The quadrupole moment Θ_zz of GaP from energy bounds alone

GaP has a bond of 2.10 Å, with z pointing from Ga to P. Ĥ is the Coulomb Hamiltonian of 8 electrons (38 more are frozen) in 9 orbitals: 10σ² 11σ² 5π⁴ of Hartree–Fock (RHF) in cc-pVTZ, and the span of their 5 most occupied MP2 natural virtuals. Its rounded integrals define a finite-basis problem, not the continuum one. Energies are in mEh, with totals counted from E(RHF) = −2263.924 Eh. The Fock levels are 10σ −740 (72% on P), 11σ −425 (66% on Ga), 5π −296 (75% on P), 12σ −11 (55% on P), 6π 143 (69% on Ga) and 2δ 487. Percentages are uncertified weights of orbitals on atoms and, below, of vectors in excitations i → a of the RHF determinant (only the largest are listed).

ψ is the lowest of 1380 ¹A₁ states (in C₂v), and A is the quadrupole moment Θ_zz, ½Σq(3z² − r²) over all charges q, about the centre of nuclear charge (in ea₀²). Operators are projected on these states. Enclose ⟨A⟩ in ψ from the concavity of the lowest energy of Ĥ + λA, using a sharp floor under the second level and these trial states, found anew at each λ in fixed orbitals: configuration interaction with at most a given number of unpaired electrons, the seniority. Bounds are rounded outwards. Widths are taken from the printed bounds; other table entries, intermediate steps and diagnostics use unrounded values.

As exceptions, the worked example's bounds on ⟨A⟩, its δ, each λ* and ratios quoted in the text come from the printed numbers. The Ritz bound U is rounded up, and Temple's L down.

Shell by shell, RHF gives 40.759 (nuclei and frozen electrons) − 2×4.605 (10σ) − 2×6.107 (11σ) − 4×3.237 (5π) ≈ 6.39. A's spectrum lies between A₋ = −25.7 and A₊ = 37.2. With ψ as a trial state, the lowest ¹A₁ level of Ĥ + λ(A − 6.4) obeys E₀(λ) ≤ E₀(0) + λ(⟨A⟩ − 6.4). So ⟨A⟩ is enclosed by a Ritz bound U ≥ E₀(0) and Temple's L = E − σ²/(β − E) ≤ E₀(±λ), where E and σ are a trial state's mean energy and spread. β is the second level (at λ = 0, 93% 5π² → 12σ²) rounded down, and is proved by an untimed Cholesky factorization after lifting the lowest state. λ is in mEh per ea₀².

Seniority 4 (1006 functions) has U = −114.1. At λ = 5, L = −114.16 − 45.700²/(−54 + 114.16) ≈ −148.9, so ⟨A⟩ ≥ 6.4 + (−148.9 + 114.1)/5 ≈ −1. At λ = −10, L = −136.16 − 57.347²/(83 + 136.16) ≈ −151.2, so ⟨A⟩ ≤ 6.4 + (−114.1 + 151.2)/10 ≈ 11.
λ | E | σ | β | L | ⟨A⟩
−20 | −184.1 | 81.4 | 52 | −212.2 | ≤ 12
−10 | −136.2 | 57.3 | 83 | −151.2 | ≤ 11
−5 | −121.7 | 47.5 | 55 | −134.5 | ≤ 11
−2 | −116.3 | 43.7 | 24 | −130.0 | ≤ 15
0 | −114.2 | 42.7 | 3 | −129.7 | –
1 | −113.5 | 42.6 | −8 | −130.8 | ≥ −11
2 | −113.2 | 42.9 | −19 | −132.8 | ≥ −3
5 | −114.2 | 45.7 | −54 | −148.9 | ≥ −1
10 | −123.4 | 56.0 | −116 | −545.7 | ≥ −37
20 | −251.2 | 25.1 | −222 | −272.9 | ≥ −2

Summed over excited states, the uncertified curvature −E₀″(0) is χ = 2×1.03²/141 (88% 5π² → 12σ²) + 2×1.90²/204 (54% 11σ → 12σ) + 2×5.43²/411 (34% 5π → 6π) + 2×3.78²/447 (34% 11σ 5π → 12σ 6π) + … ≈ 0.329. If the uncertainty δ = U − L(0) = 15.6 and χ stayed constant, ±λ would give a width of 2δ/λ + χλ, which is least, 6.4, at λ* = √(31.2/0.329) ≈ 9.7. At the two best λ, though, E − L is 35 and 15. Of the actual 12, rounding aside, about 74% comes from the errors of L, 23% from curvature and the rest from the error of U.

For each trial space, trying round λ in a range set by λ*, the excitation gap and A's spread, and with the width in units of 0.804, the distance from RHF's 6.390 to the uncertified true 7.194:
trial | dimension | ms each | δ | λ* | best λ tried | lower | upper | width
RHF | 1 | <0.1 | no bound, as E > β | – | – | – | – | –
seniority 0 | 126 | 1 | 770 | 68 | 2, −20 | A₋ | A₊ | 78
seniority 2 | 406 | 18 | 720 | 66 | 2, −20 | A₋ | 22 | 59
seniority 4 | 1006 | 160 | 16 | 9.7 | 5, −10 | −1 | 11 | 15
seniority 6 | 1366 | 510 | 0.59 | 1.9 | ±2 | 6.5 | 7.9 | 1.7

From seniority 4 to seniority 6, δ shrinks 27-fold and the width 8.6-fold. The RHF value, 6.39, is first excluded by seniority 6, and that proves that correlation in this space raises ⟨A⟩ by 0.1 to 1.6 ea₀². ⟨A⟩ is positive, as seniority 6 is the first to prove. Of the uncertified shift, 0.804, changes of occupation (chiefly 11σ −0.117, 5π −0.168, 12σ +0.113, 6π +0.146 and 2δ +0.038) supply −0.196. The other 1.000 is off-diagonal, A_pq times the density matrix, with its largest terms from 5π–6π (4×4.26×0.0468 ≈ 0.80), 10σ–12σ (2×4.33×0.0518 ≈ 0.45) and 11σ–12σ (2×2.14×(−0.0824) ≈ −0.35).

Varying Ga–P, with new orbitals but λ kept near its best value above, seniority 6 gives:
Ga–P | RHF value | β − U | δ | λ | lower | upper
1.80 Å | 5.6 | 206 | 0.17 | ±1 | 5.69 | 6.23
2.10 Å | 6.39 | 118 | 0.59 | ±2 | 6.5 | 7.9
2.50 Å | 6.08 | 58 | 1.5 | ±2 | 5.9 | 8.8
2.80 Å | 5.06 | 42 | 1.4 | ±2 | 4.9 | 8.2